Density-matrix conditions for a seven-site cluster with 12 bonds in the Hubbard model

The seven sites have one orbital each, and the 12 bonds are 1–2–…–7, 1–5, 2–7, 3–6, 3–7, 4–6 and 4–7. The Hamiltonian is H = −t Σ hᵢⱼ + U Σ nᵢ↑nᵢ↓, where hᵢⱼ = Σσ (c†ᵢσ cⱼσ + h.c.) hops along a bond. Here t = −1 and U = 8, so energies are in units of |t|.

We bound E₀, the lowest energy of this finite lattice model with five electrons and any spin, by minimizing ⟨H⟩ under conditions that every two-electron density matrix obeys. The dual solutions are verified in interval arithmetic.

Bounds are rounded outwards (lower ones down, upper ones up). Gaps, gains and their percentages come from the printed numbers.

The one-electron levels are −2, −1.646, −1 (twice), 1 (twice) and 3.646, so five free electrons leave an open shell, with one in the two orbitals at −1. The best determinant found, with Sᶻ = 3/2, gives E₀ ≤ −5.192 and a Lanczos vector of spin 3/2 over 735 determinants gives E₀ ≤ −5.828, a correlation energy of 0.636.

Averaged over spin rotations and the eight permutations of the sites that preserve H, the one- and two-electron density matrices have 156 distinct entries, which fix ⟨H⟩ and are tied by ⟨Σnᵢ⟩ = 5 and ⟨c†c(Σnᵢ − 5)⟩ = 0. Condition D asks for ⟨A†A⟩ ≥ 0 for every combination A of products cc, which gives blocks of 28 singlet and 21 triplet pairs. Alone, it lets all 10 electron pairs take the ground state of two electrons with the one-body terms divided by 4. That energy is at least −0.8996 for a singlet and −0.9115 for a triplet, so E₀ ≥ 10×(−0.9115) = −9.1150. This puts 2.50 electrons in one orbital.

Q does the same for c†c†, and G for c†c less a constant, with 49 charge and 49 spin operators. T1 and T2 ask for ⟨A†A + AA†⟩ ≥ 0 with A made of ccc or of c†cc, in which three-electron terms cancel; T2 has 343 spin-½ and 147 spin-3/2 operators. Symmetry splits the blocks further.

conditions | largest block | seconds | E₀ ≥ | gap/correlation energy
DQ | 11 | 0.07 | −6.852 | 161%
DG | 15 | 0.1 | −6.343 | 81%
DQG | 15 | 0.2 | −6.250 | 66%
DQG + T1 | 30 | 0.3 | −6.127 | 47%
DQG + T2 terms within a bond | 24 | 0.2 | −6.230 | 63%
DQG + T2 terms on any two sites | 39 | 0.3 | −6.187 | 56%
DQG + T1 + T2 | 93 | 1.7 | −5.962 | 21%
DQG at Sᶻ = ½, without the spin average | 29 | 0.7 | −6.209 | 60%

The optima found violate the missing conditions by these lowest eigenvalues, for A with a unit vector of coefficients over distinct products of spin orbitals.

optimum | Q (singlet, triplet) | G (charge, spin) | T1 (spin ½, 3/2) | T2 (spin ½, 3/2)
D | −1.5, −0.25 | −3.8, −0.42 | −1.5, −0.25 | −3.8, −0.42
DQ | imposed | −0.14, −0.29 | −0.13, −0.062 | −0.33, −0.37
DG | −0.070, ≥ 0 | imposed | −0.097, ≥ 0 | −0.14, −0.039
DQG | imposed | imposed | −0.067, −0.018 | −0.11, −0.053
DQG + T1 | imposed | imposed | imposed | −0.034, −0.027

A most violated T2 operator at the DQG optimum has 2%, 62% and 36% of its weight on one, two and three sites. Of the 0.288 that T1 and T2 gain together, T1 alone brings 43% and T2 within bonds 7%. Taking one block out of DQG lowers its unrounded bound by 2.469 for D's singlets, 0.227 for G's spin block, 0.093 for Q's singlets, 0.058 for D's triplets and 0.013 for G's charge block, and by under 0.001 for Q's triplets. Some of the uncertified optimal moments compare with the symmetry-averaged trial state's as follows.

moment | DQ | DQG | all five | trial state
⟨n₁⟩ | 0.725 | 0.643 | 0.645 | 0.712
⟨n₂⟩ | 0.719 | 0.664 | 0.667 | 0.676
⟨n₃⟩ | 0.709 | 0.757 | 0.755 | 0.734
⟨n₁↑n₁↓⟩ | 0.005 | 0.005 | 0.012 | 0.023
⟨n₂↑n₂↓⟩ | 0.006 | 0.008 | 0.012 | 0.016
⟨n₃↑n₃↓⟩ | 0.002 | 0.004 | 0.006 | 0.002
⟨h₁₂⟩ | −0.957 | −0.809 | −0.831 | −0.952
⟨h₂₃⟩ | −0.707 | −0.595 | −0.555 | −0.485
⟨h₃₄⟩ | −0.571 | −0.457 | −0.408 | −0.351
⟨h₃₇⟩ | −0.021 | −0.363 | −0.454 | −0.532
⟨S₁·S₂⟩ | −0.304 | −0.100 | −0.124 | −0.234
⟨S₂·S₃⟩ | −0.149 | −0.077 | −0.030 | 0.012
⟨S₃·S₄⟩ | −0.121 | −0.087 | 0.038 | 0.124
⟨S₃·S₇⟩ | −0.049 | 0.057 | 0.112 | 0.116
natural occupation 2 | 1.556 | 1.323 | 1.309 | 1.011
natural occupation 3 | 0.720 | 0.938 | 0.982 | 1.000
natural occupation 4 | 0.720 | 0.938 | 0.982 | 1.000

As U varies, the first three rungs give these lower bounds.

U | best determinant | trial spin | E₀ ≤ | DQ | DG | DQG | last gap/correlation energy
−4 | −12.693 | 1/2 | −13.278 | −41.803 | −14.505 | −14.487 | 207%
1 | −7.448 | 1/2 | −7.521 | −7.697 | −7.565 | −7.558 | 51%
2 | −6.642 | 1/2 | −6.916 | −7.370 | −7.076 | −7.043 | 46%
4 | −5.805 | 1/2 | −6.236 | −7.052 | −6.646 | −6.541 | 71%
8 | −5.192 | 3/2 | −5.828 | −6.852 | −6.343 | −6.250 | 66%
16 | −4.878 | 3/2 | −5.555 | −6.739 | −6.163 | −6.093 | 79%